Exactly solvable pieces for the spin-1/2 Heisenberg model on the frustrated bilayer J₁–J₂ square lattice, J = (1, 1, 1, 1, 1)

Spins 1/2 sit on the infinite frustrated bilayer J₁–J₂ square lattice. Its 2D cell has two sites (A1, A2), and A1(1,0) is A1 shifted by (1,0) cells. Each cell's 17 bonds form five symmetry classes:
class 1, J₁ = 1: A1–A1(1,0), A1–A1(0,1), A2–A2(1,0), A2–A2(0,1) (in a layer, making separate nets)
class 2, J₂ = 1: A1–A1(1,1), A1–A1(1,−1), A2–A2(1,1), A2–A2(1,−1) (in a layer, making separate nets)
class 3, J₃ = 1: A1–A2 (rungs, making dimers)
class 4, J₄ = 1: A1–A2(1,0), A1–A2(−1,0), A1–A2(0,1), A1–A2(0,−1) (diagonals between the layers, making separate nets)
class 5, J₅ = 1: A1–A2(1,1), A1–A2(1,−1), A1–A2(−1,1), A1–A2(−1,−1) (diagonals between the layers, making separate nets)
H = Σ J Sᵢ·Sⱼ counts each bond once, with ħ = 1. Bound the ground-state energy per site, e.

Decimal bounds are rounded outwards (lower ones down, upper ones up). Gaps and percentages come from the printed numbers.

Let cₖ be the mean of ⟨S·S⟩ over class k. The classes have 2, 2, 1/2, 2 and 2 bonds per site, so e = 2c₁ + 2c₂ + (1/2)c₃ + 2c₄ + 2c₅. An operator inequality on a small piece, averaged over its symmetry copies, constrains c₁, c₂, c₃, c₄ and c₅ in any state. Minimizing e under such constraints gives a lower bound. A piece's sites are numbered as listed, and a sum of spins shares its letter with its quantum number.

Single bonds allow −3/4 ≤ c₁, c₂, c₃, c₄, c₅ ≤ 1/4, so e ≥ −51/8, with the optimum c = (−3/4, −3/4, −3/4, −3/4, −3/4).

Stars.
(a) On the 17-arm star {A1, A2, A1(1,0), A1(−1,0), A1(0,1), A1(0,−1), A2(1,0), A2(−1,0), A2(0,1), A2(0,−1), A1(1,1), A1(1,−1), A1(−1,1), A1(−1,−1), A2(1,1), A2(1,−1), A2(−1,1), A2(−1,−1)}, K = S₂+…+S₁₈ and T = S₁+K give S₁·K = (1/2)T(T+1) − (1/2)K(K+1) − 3/8, with minimum −19/4 at (K, T) = (17/2, 8) (next −17/4 at (15/2, 7), then −15/4 at (13/2, 6)). Its four class-1, four class-2, one class-3, four class-4 and four class-5 bonds give 4c₁ + 4c₂ + c₃ + 4c₄ + 4c₅ ≥ −19/4, which the last optimum's −51/4 violates.
By (a), e = (1/2)(4c₁ + 4c₂ + c₃ + 4c₄ + 4c₅) ≥ −19/8, now at c = (−1/4, −1/4, −1/4, −1/4, −3/8).

Simplices.
(b) On the 7-site simplex {A1, A2, A1(1,0), A1(0,−1), A2(1,0), A2(0,−1), A1(1,−1)}, T = S₁+…+S₇ gives (the sum of all pairs' products among S₁, S₂, S₃, S₄, S₅, S₆, S₇) = (1/2)T(T+1) − 21/8, with minimum −9/4 at T = 1/2 (next −3/4 at 3/2, then 7/4 at 5/2). Its six class-1, three class-2, three class-3, six class-4 and three class-5 bonds give 6c₁ + 3c₂ + 3c₃ + 6c₄ + 3c₅ ≥ −9/4, which the last optimum's −45/8 violates.
The new optimum also rests on a piece of an earlier kind.
(c) On the eight-arm star {A1, A1(1,1), A1(1,−1), A1(−1,1), A1(−1,−1), A2(1,1), A2(1,−1), A2(−1,1), A2(−1,−1)}, K = S₂+…+S₉ and T = S₁+K give S₁·K = (1/2)T(T+1) − (1/2)K(K+1) − 3/8, with minimum −5/2 at (K, T) = (4, 7/2) (next −2 at (3, 5/2), then −3/2 at (2, 3/2)). Its bonds 1–2, 1–3, 1–4, 1–5 (class 2) and 1–6, 1–7, 1–8, 1–9 (class 5) give 4c₂ + 4c₅ ≥ −5/2, which the last optimum's −5/2 just meets.
By c₃ ≤ 1/4, (c) and (b), e = (1/2)(−c₃) + (1/4)(4c₂ + 4c₅) + (1/3)(6c₁ + 3c₂ + 3c₃ + 6c₄ + 3c₅) ≥ −1/8 − 5/8 − 3/4 = −3/2, now at c = (1/16, −1/4, 1/4, −1/4, −3/8).

Complete multipartite pieces gain nothing, as c = (1/16, −1/4, 1/4, −1/4, −3/8) still satisfies all 238 inequalities kept for these pieces, which aren't listed here.

Pieces with weighted inner bonds.
(d) On the 9-site piece {A1, A2, A1(1,0), A1(1,1), A1(1,−1), A1(0,1), A2(1,1), A1(0,−1), A2(1,−1)}, K = S₁+S₂+S₃, L = S₆+S₇, M = S₈+S₉, N = S₄+S₅+L+M and T = K+N give 6K·N + 3S₈·S₉ + 3S₆·S₇ + 16(S₁·S₂ + S₁·S₃ + S₂·S₃) = 3T(T+1) − 3N(N+1) + (3/2)M(M+1) + (3/2)L(L+1) + 5K(K+1) − 45/2, with minimum −45/2 at (K, L, M, N, T) = (1/2, 0, 0, 1, 1/2), (1/2, 0, 1, 2, 3/2), (1/2, 1, 1, 3, 5/2) and (3/2, 1, 1, 3, 3/2) (next −39/2 at (1/2, 0, 1, 1, 1/2) and (1/2, 1, 1, 2, 3/2)), up to swapping like groups of sites. Its five class-1, six class-2, one class-3, seven class-4 and four class-5 bonds, counted with their weights, give 40c₁ + 36c₂ + 16c₃ + 46c₄ + 24c₅ ≥ −45/2, which the last optimum's −23 violates.
(e) The 9-site piece {A1, A2, A1(1,0), A1(1,1), A1(1,−1), A2(0,1), A2(1,1), A2(0,−1), A2(1,−1)} has the levels of (d). Its seven class-1, four class-2, one class-3, five class-4 and six class-5 bonds, counted with their weights, give 46c₁ + 24c₂ + 16c₃ + 40c₄ + 36c₅ ≥ −45/2, which the last optimum's −181/8 violates.
By c₃ ≤ 1/4, (c), (d) and (e), e = (21/86)(−c₃) + (13/86)(4c₂ + 4c₅) + (1/43)(40c₁ + 36c₂ + 16c₃ + 46c₄ + 24c₅) + (1/43)(46c₁ + 24c₂ + 16c₃ + 40c₄ + 36c₅) ≥ −21/344 − 65/172 − 45/86 − 45/86 = −511/344, now at c = (−31/344, −5/16, 1/4, −31/344, −5/16).

Trial states give upper bounds.
Put the whole cell up, reversing with each step along the second axis. Then 2 of 4, 4 of 4, 0 of 1, 2 of 4 and 4 of 4 bonds are antiparallel, so c = (0, −1/4, 1/4, 0, −1/4) and e ≤ −7/8 = −0.875.
On each antiparallel bond, with i up and j down, now apply exp(−2iθ SˣᵢSʸⱼ), and write s = sin θ, u = cos θ. These gates commute, and a partner of spin S shortens a site's mean spin by u^(2S). Summing 2S over a site's partners gives m = 12. With g = uᵐ⁻¹, a gated bond's ⟨S·S⟩ is multiplied by gᵢgⱼ + s(gᵢ + gⱼ), and any other's by u^(2S) for each partner that its ends don't share:
  c₁ = (1/8)u⁸ − (1/8)u²² − (1/4)su¹¹
  c₂ = −(1/4)u²² − (1/2)su¹¹
  c₃ = 1/4
  c₄ = (1/8)u⁸ − (1/8)u²² − (1/4)su¹¹
  c₅ = −(1/4)u²² − (1/2)su¹¹
At s = 0.1, c ≈ (−0.015498, −0.271146, 0.25, −0.015498, −0.271146) and e ≤ −1.0215.

Each row keeps the pieces above it, except in the last column. Gaps run from the exact fractions above to the −1.0215 of the gated state, relative to its magnitude.
pieces added | inequalities kept for these pieces (the strongest for each left side) | e ≥ | gap | e ≥ from these and single bonds
single bonds | 10 | −6.3750 | 524% | −6.3750
stars | 34 | −2.3750 | 133% | −2.3750
simplices | 21 | −1.5000 | 47% | −1.8750
complete multipartite pieces | 238 | −1.5000 | 47% | −1.7020
pieces with weighted inner bonds | 10399 | −1.4855 | 45% | −1.4855
The last column also rests on:
  2c₁ + 2c₂ + 2c₃ + 2c₄ + 2c₅ ≥ −3/2, from equal weights on the 5-site simplex {A1, A2, A2(1,0), A1(1,−1), A2(1,−1)}
  4c₁ + 4c₂ ≥ −2, from equal weights on the square pyramid {A1, A1(1,0), A1(−1,0), A1(0,1), A1(0,−1)}
  4c₂ + 4c₄ ≥ −2, from equal weights on the square pyramid {A1, A2(1,0), A2(−1,0), A2(0,1), A2(0,−1)}
  6c₁ + 2c₂ + 3c₃ + 6c₄ + 3c₅ ≥ −5/2, from equal weights on the complete multipartite graph of 1 + 1 + 1 + 1 + 1 + 2 sites {A1, A2, A2(1,0), A2(0,1), A1(1,1), A1(1,0), A1(0,1)}
  8c₂ + 8c₅ ≥ −5, from equal weights on the complete bipartite graph of 2 + 8 sites {A1, A2, A1(1,1), A1(1,−1), A1(−1,1), A1(−1,−1), A2(1,1), A2(1,−1), A2(−1,1), A2(−1,−1)}
  8c₂ + 4c₃ + 8c₅ ≥ −4, from weights 2 (1–2, 1–3, 1–4, 1–5, 1–6, 1–7, 1–8, 1–9) and 1 (2–3, 4–5, 6–7, 8–9) on the four-triangle windmill {A1, A1(1,1), A2(1,1), A1(1,−1), A2(1,−1), A1(−1,1), A2(−1,1), A1(−1,−1), A2(−1,−1)}
  for simplices, e = (3/2)(−c₃) + (2c₁ + 2c₂ + 2c₃ + 2c₄ + 2c₅) ≥ −3/8 − 3/2 = −15/8
  for complete multipartite pieces, e = (11/26)(−c₃) + (1/26)(4c₁ + 4c₂) + (1/26)(4c₂ + 4c₄) + (4/13)(6c₁ + 2c₂ + 3c₃ + 6c₄ + 3c₅) + (7/52)(8c₂ + 8c₅) ≥ −11/104 − 1/13 − 1/13 − 10/13 − 35/52 = −177/104
  for pieces with weighted inner bonds, e = (47/86)(−c₃) + (13/172)(8c₂ + 4c₃ + 8c₅) + (1/43)(40c₁ + 36c₂ + 16c₃ + 46c₄ + 24c₅) + (1/43)(46c₁ + 24c₂ + 16c₃ + 40c₄ + 36c₅) ≥ −47/344 − 13/43 − 45/86 − 45/86 = −511/344
Of the inequalities kept in all rows together, 10681 aren't printed above, as no bound in the table needs them.

So −1.4855 ≤ e ≤ −1.0215. The gated state leaves slack 0 in c₃ ≤ 1/4, 0.3308 in (c), 8.8984 in (d) and 8.8984 in (e). Multiplied by 21/86, 13/86, 1/43 and 1/43, that is 0%, 10.8%, 44.6% and 44.6% of the gap of 0.4640. With e ≤ −1.0215, single bonds and the lettered inequalities force c₁ ≥ −0.677; c₃ ≥ −0.707; c₄ ≥ −0.677.